Two qubits with XX coupling, and one mode with longitudinal coupling

With Pauli matrices X, Y, Z and an untruncated oscillator a, in units of a's quantum,
H = 0.5(Z₁ + Z₂) − 0.5X₁X₂ + a†a + (Z₁ − Z₂)(a + a†).
Bound the ground energy E from below, by sums of squares and by constraints on the ground state's moments.

Bounds are rounded outwards (lower ones down, upper ones up). Gaps and percentages come from the printed numbers, unless stated otherwise.

H is real and commutes with Z₁Z₂ and the relabelling (2 → 1, 1 → 2, a → −a). A Ritz state with up to 20 quanta gives E ≤ −4.01693, which is S ≈ 2.90 below the uncoupled level at −1.118. Dropping the square A†A with A = Z₁ − Z₂ + a leaves −2 + 0.5(Z₁ + Z₂) − 0.5X₁X₂ + 2Z₁Z₂, so E ≥ −4.5000, a gap of 0.17 S.

Any other squares A†A may be dropped too, if what remains acts on the qubits alone. Letting A combine a, a† and qubit operators of the same symmetry gives −4.1257, closing 77% of that gap. Further terms in A, the best pair first, with the runners-up in brackets:
X₁X₂a and X₁X₂a†: −4.0467, 94% closed (in their place, the pair with Y₁Y₂a would reach about −4.0467 and that with Z₁Z₂a −4.1257).

Rounded, such a certificate is H = R + Σ Qᵢⱼvᵢ†vⱼ, with Q positive semidefinite and given by its lower triangle:
v = (Z₁ − Z₂, i(X₁Y₂ − Y₁X₂), a, a†, X₁X₂a, X₁X₂a†),
Q = [0.505; 0.066, 0.505; 0.484, 0.016, 0.485; 0.016, 0.016, 0, 0.015; 0.016, 0.484, −0.014, 0, 0.485; 0.016, 0.016, 0, 0.014, 0, 0.015].
Expanding reproduces H's terms with oscillators, here up to adjoints and relabelling:
Z₁a: 0.484 + 0.016 + 0.484 + 0.016 = 1
a†a: 0.485 + 0.015 + 0.485 + 0.015 = 1
iX₁Y₂a: −0.016 + 0.016 − 0.016 + 0.016 = 0
X₁X₂a†a: −2·0.014 + 2·0.014 = 0
What remains is R = −2.05 + 0.5(Z₁ + Z₂) − 0.264(X₁X₂ − Y₁Y₂) + 2.02Z₁Z₂, whose lowest eigenvalue gives E ≥ −4.07. This short version closes 89% of the first gap.

Allowing every A that is linear in the oscillator is the same as minimizing ⟨H⟩ over moments of degree 2 with all ⟨A†A⟩ ≥ 0, and gives −4.0467. An eigenstate also has ⟨[H, O]⟩ = 0, which that optimum violates. For example, with shares from unrounded bounds:
[H, Z₁a] = −1 + Z₁Z₂ − Z₁a + iY₁X₂a has the mean 0.10. Imposed alone, it closes 38% of what is left.
[H, iX₁Y₂a] = −X₁X₂ − Y₁Y₂ + Z₂a + X₁X₂a − Y₁Y₂a − iX₁Y₂a − 2(X₁X₂a² + X₁X₂a†a + Y₁Y₂a² + Y₁Y₂a†a) has the mean −0.10. Imposed alone, it closes under 1% of what is left.
A ground state has ⟨O†[H, O]⟩ ≥ 0 as well, since O cannot lower its energy. One case limits the fourth moment:
O = a²: ⟨2(Z₁a†²a − Z₂a†²a) + 2a†²a²⟩ ≤ 0.

In the table O runs over the products whose commutator fits the degree, and ⟨Oᵢ†[H, Oⱼ]⟩ is a positive matrix.
constraints | moments | lower bound | gap/S | time
degree 2: squares | 17 | −4.0467 | 0.010 | 20 ms
and [H, O] | 17 | −4.0218 | 0.0017 | 20 ms
and O†[H, O] | 17 | −4.0218 | 0.0017 | 40 ms
degree 4: squares alone | 38 | −4.0467 | 0.010 | 40 ms
and O†[H, O] for O = a² | 38 | −4.0215 | 0.0016 | 30 ms
and [H, O] | 38 | −4.0183 | 4.7e-4 | 30 ms
and O†[H, O] | 38 | −4.01736 | 1.5e-4 | 70 ms
Squares of degree 4 alone gain nothing, as their quartic terms cannot cancel. The solver's residuals are bounded with the ground state's ‖aᵏψ‖ ≤ 2ᵏ, which follows from taking those powers for O. Maximizing ⟨H⟩ under the last row's constraints gives E ≤ −4.0142 with no trial state.

With ⟨H⟩ held below the Ritz bound, the sixth row encloses these moments of the equal mixture of ground states:
moment | first row's optimum (uncertified) | proved
⟨Z₁⟩ | within 1e-4 of 0 | [−0.0005, 0.0003]
⟨X₁X₂⟩ | 0.125 | [0.067, 0.076]
⟨Z₁a⟩ | −1.977 | [−2.00, −1.97]
⟨a²⟩ | 3.954 | [3.95, 3.99]
⟨a†a⟩ | 3.923 | [3.92, 3.98]